Second-order bounds on the spin population of C7 in the trans-stilbene radical cation

The trans-stilbene radical cation, C₁₄H₁₂⁺, has the SMILES C(=C/c1ccccc1)\c1ccccc1 when neutral, whose order numbers its heavy atoms. It is held planar, with these (y, z) in Å and their images under (y, z) → (−y, −z): C1 (−0.47, −0.51), C3 (0.20, 1.91), C4 (1.31, 2.81), C5 (1.12, 4.18), C6 (−0.19, 4.69), C7 (−1.30, 3.83), C8 (−1.12, 2.46). Hydrogens lie on the outer bisectors, with C–H = 1.09 Å. Ĥ is the Coulomb Hamiltonian of 7 of its 13 valence π electrons (88 electrons in all are frozen) in 8 orbitals: π₄² π₅² π₆² π₇¹ of Hartree–Fock (ROHF) in 6-31G, and the lowest 4 of the 7 virtual π combinations closest to the STO-3G space. Its rounded integrals define a finite-basis problem, not the continuum one. Energies are in Eh, with totals counted from E(ROHF) = −536.708 Eh. The spin-averaged Fock levels are π₄ −0.490 (16% each on C3 and C9), π₅ −0.486, π₆ −0.486, π₇ −0.321 (24% each on C1 and C2), π₈ −0.025 (18% each on C1 and C2), π₉ 0.092 (14% each on C12 and C6), π₁₀ 0.094 and π₁₁ 0.095. Percentages are uncertified weights of orbitals on atoms and, below, of vectors in excitations i → a of the ROHF determinant (only the largest are listed).

ψ is the lowest of 1176 ²Au states (in C₂h), and A is the spin population of C7, n↑ − n↓ on that atom for the largest S_z, averaged over its C₂h images. Operators are projected on these states. Atomic orbitals are the valence STO-3G functions, projected on all valence π orbitals, inactive ones included, and Löwdin-orthogonalized. Enclose ⟨A⟩ in ψ with a width quadratic in the error of the trial states φ: configuration interaction truncated by excitation rank. A sharp floor under the second level may be used. Bounds are rounded outwards. Widths are taken from the printed bounds; other table entries, intermediate steps and diagnostics use unrounded values.

As exceptions, shares of the width and ratios quoted in the text come from the printed numbers. The bound s on the sine of φ's angle to ψ is rounded up.

The one-electron matrix of n↑ has the rounded eigenvalues 0 (×6), 0.29, 0.314. Filling the unrounded ones from either end with 4 up spins and 3 down spins gives A₋ = −0.61 ≤ A ≤ A₊ = 0.61. The second ²Au level (85% π₆ → π₇), rounded down, is β = 0.055. A verified Cholesky factorization of Ĥ − β plus a rank-one term proves that only ψ lies below it (this step needs the whole matrix, and is not timed below). Let E and a be the means in φ, r = (Ĥ − E)φ, σ = ‖r‖ and f = (A − a)φ. By Temple and Eckart, the sine of φ's angle to ψ is at most s = σ/√(σ² + (β − E)²).

For x ⊥ φ, subtracting [Ĥ, |x⟩⟨φ| − |φ⟩⟨x|] from A leaves ⟨A⟩ unchanged since ψ is an eigenstate (the hypervirial theorem). In φ, the mean becomes a′ = a − 2⟨r, x⟩ and the spread ρ = ‖f − Kx‖, where K is Ĥ − E projected off φ. Splitting ψ along and across φ then puts ⟨A⟩ between a′ ∓ 2sρ + s²(A∓ − a′ ∓ 2σ‖x‖), and solving Kx ≈ f removes the term linear in s.

CISDTQ5 has E = −0.0458 and σ = 0.005521, so s = 0.005521/√(0.005521² + 0.1008²) ≈ 0.0547. It has a = −0.01476, ‖f‖ = 0.1792 and ⟨r, f⟩ = 9.37×10⁻⁷. On f, K has mean 0.32041 and root mean square 0.33305, so the best multiple is x = (0.32041/0.33305²) f = 2.89 f, with ρ = 0.1792×√(1 − (0.32041/0.33305)²) ≈ 0.0489. With x minimizing ρ among m vectors f, Kf, …:
m | ms | ρ | ‖x‖ | a′ | 2sρ | lower | upper
0 | – | 0.179 | 0 | −0.01476 | 0.0196 | −0.037 | 0.007
1 | 6 | 0.0489 | 0.518 | −0.01477 | 0.00535 | −0.022 | −0.007
2 | 15 | 0.0178 | 0.581 | −0.01475 | 0.00195 | −0.0186 | −0.0109
4 | 25 | 0.00557 | 0.596 | −0.01476 | 0.000610 | −0.0172 | −0.0122
8 | 36 | 0.00176 | 0.599 | −0.01476 | 0.000193 | −0.0168 | −0.0126
16 | 55 | 2.25×10⁻⁵ | 0.600 | −0.01476 | 2.46×10⁻⁶ | −0.0166 | −0.0128

At m = 8 the bounds are −0.01476 − 0.000193 − 0.00299×(0.595 + 0.0066) and −0.01476 + 0.000193 + 0.00299×(0.625 + 0.0066). The two terms in ρ are then 9.2% of the width, against 89% at m = 0. The last x is 40% π₆ → π₁₁, 30% π₅ → π₁₀ and 15% π₄ → π₁₀, and its largest contributions to a′ − a are −1.3×10⁻⁶ (π₄² π₅² π₆² → π₈² π₁₀² π₁₁²), 8.4×10⁻⁷ (π₄ π₅² π₆² π₇ → π₈ π₉ π₁₀² π₁₁²) and 7.8×10⁻⁷ (π₄² π₅² π₆ π₇ → π₈ π₉² π₁₀ π₁₁²).

Diagonalization gives −0.014763, from which these errors are counted. Each row uses the first m within 15% of its best width, and the last column divides its width by 0.0203, the distance from ROHF's 0.0055 to the uncertified true −0.0148 (A₋ or A₊ marks a bound no better than that):
φ | dimension | σ | s | error of a | of the last a′ | width at m = 0 | m used | lower | upper | relative width
ROHF | 1 | 0.183 | 0.958 | 0.020 | −0.0033 | 1.2 | 0 | A₋ | A₊ | 60
CIS | 16 | 0.180 | 0.954 | 0.00051 | −0.0016 | 1.2 | 0 | A₋ | A₊ | 60
CISD | 140 | 0.0508 | 0.458 | 0.0028 | 2.1×10⁻⁵ | 0.60 | 4 | −0.16 | 0.14 | 15
CISDT | 492 | 0.0464 | 0.424 | −2.7×10⁻⁵ | −5.1×10⁻⁵ | 0.53 | 4 | −0.14 | 0.12 | 13
CISDTQ | 919 | 0.00741 | 0.0734 | 6.8×10⁻⁵ | 2.1×10⁻⁸ | 0.060 | 8 | −0.0183 | −0.0111 | 0.35
CISDTQ5 | 1132 | 0.00552 | 0.0547 | −5.5×10⁻⁷ | −4.4×10⁻⁷ | 0.044 | 8 | −0.0168 | −0.0126 | 0.21
CISDTQ56 | 1174 | 0.000451 | 0.00448 | 3.7×10⁻⁷ | <10⁻⁸ | 0.0033 | 16 | −0.014776 | −0.014750 | 0.0013

For ROHF and CIS the commutator gains less than 15%. From CIS to CISDTQ56, s falls 210-fold, the plain width 360-fold and the corrected one 47000-fold. The ROHF value, 0.0054631, is first excluded by CISDTQ, and CISDTQ56 proves that correlation in this space lowers ⟨A⟩ by 0.020213 to 0.020240. ⟨A⟩ is negative, as CISDTQ is the first to prove, which no single ROHF determinant can reproduce. Of the uncertified shift, −0.0203, changes of spin occupation (chiefly π₄ +0.003, π₇ −0.022, π₉ +0.004, π₁₀ +0.004 and π₁₁ +0.004) supply 0.0018. The other −0.0221 is off-diagonal, A_pq times the spin density matrix, with its largest terms from π₆–π₁₁ (2×0.141×(−0.0362) ≈ −0.010), π₅–π₁₀ (2×0.107×(−0.0391) ≈ −0.0084) and π₄–π₁₀ (2×0.111×(−0.00932) ≈ −0.0021).